Order of two Bloch levels at Γ in a tetragonal lattice with space group P4

A particle in the infinite continuum has H = −∇² + V, with

V = 0.4 C₁ + 0.5 C₂ − 0.5 C₃ − 0.3 C₄
C₁ = cos z
C₂ = sin z
C₃ = cos x sin z + cos y sin z
C₄ = cos(2x + y) + cos(x − 2y)

The coordinates are the phases bᵢ·r of the cell's reciprocal basis, so ∇² = ∂x² + ∂y² + 1.5∂z², with energies in units of ħ²b₁²/2m. Reciprocal vectors G = (h, j, l) have integer entries, and |G|² = h² + j² + 1.5l².

At Bloch vector k = (0, 0, 0), sector A is odd under (x, y, z) → (−y, x, z). Sector B is even under (−y, x, z). Bound their lowest levels, E_A and E_B, and Δ = E_B − E_A.

Bounds are rounded outwards (lower ones down, upper ones up). Percentages, and bounds on Δ for this V, come from the printed numbers.

Term by term V ≥ −(0.4×1 + 0.5×1 + 0.5×2 + 0.3×2) = −2.5, and subdividing the cell proves V ≥ v = −1.54.

Sector A has symmetrized waves of kinetic energy 1, 2, 2.5, …, of which 14 are needed.

function | kinetic energy t | mean square
f₁ = cos x − cos y | 1 | 1
f₂ = sin x sin y | 2 | 1/4
f₃ = cos x cos z − cos y cos z | 2.5 | 1/2
f₄ = cos x sin z − cos y sin z | 2.5 | 1/2
f₅ = sin x sin y sin z | 3.5 | 1/8
f₆ = cos 2x − cos 2y | 4 | 1
f₇ = cos 2x sin z − cos 2y sin z | 5.5 | 1/2
f₈ = cos x cos 2z − cos y cos 2z | 7 | 1/2
f₉ = cos x sin 2z − cos y sin 2z | 7 | 1/2
f₁₀ = sin 2x sin 2y | 8 | 1/4
f₁₁ = sin 2x sin 2y sin z | 9.5 | 1/8
f₁₂ = cos(3x + y) − cos(x − 3y) | 10 | 1
f₁₃ = cos 2x cos 2z − cos 2y cos 2z | 10 | 1/2
f₁₄ = cos(3x + y) sin z − cos(x − 3y) sin z | 11.5 | 1/2

C₁f₁ = f₃
C₂f₁ = f₄
C₃f₁ = (1/2) f₇
C₄f₁ = −f₂ − (1/2) f₆ + f₁₀ + (1/2) f₁₂
Vf₁ = 0.3 f₂ + 0.4 f₃ + 0.5 f₄ + 0.15 f₆ − 0.25 f₇ − 0.3 f₁₀ − 0.15 f₁₂
C₁f₄ = (1/2) f₉
C₂f₄ = (1/2) f₁ − (1/2) f₈
C₃f₄ = (1/4) f₆ − (1/4) f₁₃
C₄f₄ = −f₅ − (1/2) f₇ + f₁₁ + (1/2) f₁₄
Vf₄ = 0.25 f₁ + 0.3 f₅ − 0.125 f₆ + 0.15 f₇ − 0.25 f₈ + 0.2 f₉ − 0.3 f₁₁ + 0.125 f₁₃ − 0.15 f₁₄

So f₁ has energy θ = 1, and squared couplings (after normalization) w₂ = 0.3²/4 = 0.0225, w₃ = 0.4²/2 = 0.08, w₄ = 0.5²/2 = 0.125, w₆ = 0.15² = 0.0225, w₇ = 0.25²/2 = 0.03125, w₁₀ = 0.3²/4 = 0.0225 and w₁₂ = 0.15² = 0.0225. Orthogonal to f₁ and f₄, H ≥ t + v ≥ 2 − 1.54 = 0.46. So E = 0.398 is a lower bound if the Schur complement of H − E on f₁ and f₄ is nonnegative. Each other function lowers that by at most the product of its couplings over t + v − E, which leaves [[a, b], [b, c]], with
a = 0.602 − 0.0225/0.062 − 0.08/0.562 − 0.0225/2.062 − 0.03125/3.562 − 0.0225/6.062 − 0.0225/8.062 ≥ 0.0705
c = 1.051 − 0.01125/1.562 − 0.015625/2.062 − 0.01125/3.562 − 0.05125/5.062 − 0.01125/7.562 − 0.0078125/8.062 − 0.01125/9.562 ≥ 1.0193
|b| = |0.25 + 0.01875/2.062 + 0.01875/3.562| ≤ 0.2644
As a > 0 and ac ≥ b², E_A ≥ 0.398. From above, f₁ + u f₄ has energy (1 + 0.5 u + 1.25 u²)/(1 + 0.5 u²), and u = −0.32 gives E_A ≤ 0.921.

Sector B starts at t = 0, 1, 1.5, …, of which ten are needed.

function | t | mean square
g₁ = 1 | 0 | 1
g₂ = cos x + cos y | 1 | 1
g₃ = cos z | 1.5 | 1/2
g₄ = sin z | 1.5 | 1/2
g₅ = cos x sin z + cos y sin z | 2.5 | 1/2
g₆ = cos(2x + y) + cos(x − 2y) | 5 | 1
g₇ = cos 2z | 6 | 1/2
g₈ = sin 2z | 6 | 1/2
g₉ = cos(2x + y) sin z + cos(x − 2y) sin z | 6.5 | 1/2
g₁₀ = cos x cos 2z + cos y cos 2z | 7 | 1/2

C₁g₁ = g₃
C₂g₁ = g₄
C₃g₁ = g₅
C₄g₁ = g₆
Vg₁ = 0.4 g₃ + 0.5 g₄ − 0.5 g₅ − 0.3 g₆
C₁g₄ = (1/2) g₈
C₂g₄ = (1/2) g₁ − (1/2) g₇
C₃g₄ = (1/2) g₂ − (1/2) g₁₀
C₄g₄ = g₉
Vg₄ = 0.25 g₁ − 0.25 g₂ − 0.25 g₇ + 0.2 g₈ − 0.3 g₉ + 0.25 g₁₀

Here θ = 0, and w₃ = 0.4²/2 = 0.08, w₄ = 0.5²/2 = 0.125, w₅ = 0.5²/2 = 0.125 and w₆ = 0.3² = 0.09. Keeping g₁ and g₄, with E = −0.613 below 1 − 1.54:
a = 0.613 − 0.08/0.573 − 0.125/1.573 − 0.09/4.073 ≥ 0.3718
c = 1.0565 − 0.0625/0.073 − 0.05125/5.073 − 0.045/5.573 − 0.03125/6.073 ≥ 0.177
b = 0.25
As a > 0 and ac ≥ b², E_B ≥ −0.613. From above, g₁ + u g₄ has energy (0.5 u + 0.75 u²)/(1 + 0.5 u²), and u = −0.32 gives E_B ≤ −0.079.

So far −1.534 ≤ Δ ≤ −0.477, which already puts B lower. Now let P project on a sector's n functions of least kinetic energy, listed above or not. Ritz's upper bound ignores the rest. Schur's lower bound keeps the couplings to them, but lowers V to −1.54 among them. Aronszajn's lowers W = V + 1.54 ≥ 0 to WP(PWP)⁻¹PW, and also bounds the second level, which Temple's inequality needs.

sector | n | Ritz (upper) | Schur | Aronszajn | Temple | (upper − best lower)/splitting | time
A | 1 | 1.00 | 0.37 | 0.41 | no bound | 57% | 4 ms
A | 4 | 0.856 | 0.804 | 0.808 | 0.673 | 4.7% | 4 ms
A | 9 | 0.842 | 0.815 | 0.817 | 0.736 | 2.4% | 5 ms
A | 20 | 0.8258 | 0.8220 | 0.8221 | 0.7982 | 0.36% | 6 ms
A | 47 | 0.822637 | 0.822613 | 0.822614 | 0.822305 | 0.0022% | 10 ms
A | 104 | 0.82261571 | 0.82261543 | 0.82261543 | 0.82260863 | 2.7×10⁻⁵% | 26 ms
B | 1 | 0.00 | −0.55 | −0.55 | no bound | 54% | 4 ms
B | 4 | −0.13 | −0.28 | −0.26 | −0.57 | 13% | 4 ms
B | 9 | −0.183 | −0.212 | −0.211 | −0.313 | 2.7% | 4 ms
B | 20 | −0.2020 | −0.2050 | −0.2049 | −0.2215 | 0.28% | 4 ms
B | 44 | −0.204356 | −0.204381 | −0.204380 | −0.204734 | 0.0023% | 9 ms
B | 100 | −0.20437792 | −0.20437800 | −0.20437800 | −0.20437970 | 7.8×10⁻⁶% | 23 ms

Hence −1.02699371 ≤ Δ ≤ −1.02699335, and B is lower. Among all the levels at this k (uncertified), E_A is band 5 and E_B is band 1.

First-order perturbation theory gives Δ = −1. Second order gives 1 − 0.0225/1 − 0.205/1.5 − 0.0225/3 − 0.03125/4.5 − 0.0225/7 − 0.0225/9 ≈ 0.82067 for A, which is provably too low, by about 0.19% of |Δ|. For B it gives 0 − 0.205/1.5 − 0.125/2.5 − 0.09/5 ≈ −0.20467, which is provably too low, by about 0.028% of |Δ|.

By Hellmann–Feynman, ⟨C⟩ is a level's slope in that term's amplitude. Every term has mean 0 in f₁ and g₁. The means in the converged states are uncertified, and the last column is proved.

term | mean in state A | in state B | Δ without the term
C₁ | −0.23 | −0.22 | [−1.03, −1.02]
C₂ | −0.31 | −0.33 | [−1.03, −1.02]
C₃ | 0.05 | 0.24 | [−0.983, −0.982]
C₄ | 0.26 | 0.11 | [−1.06, −1.05]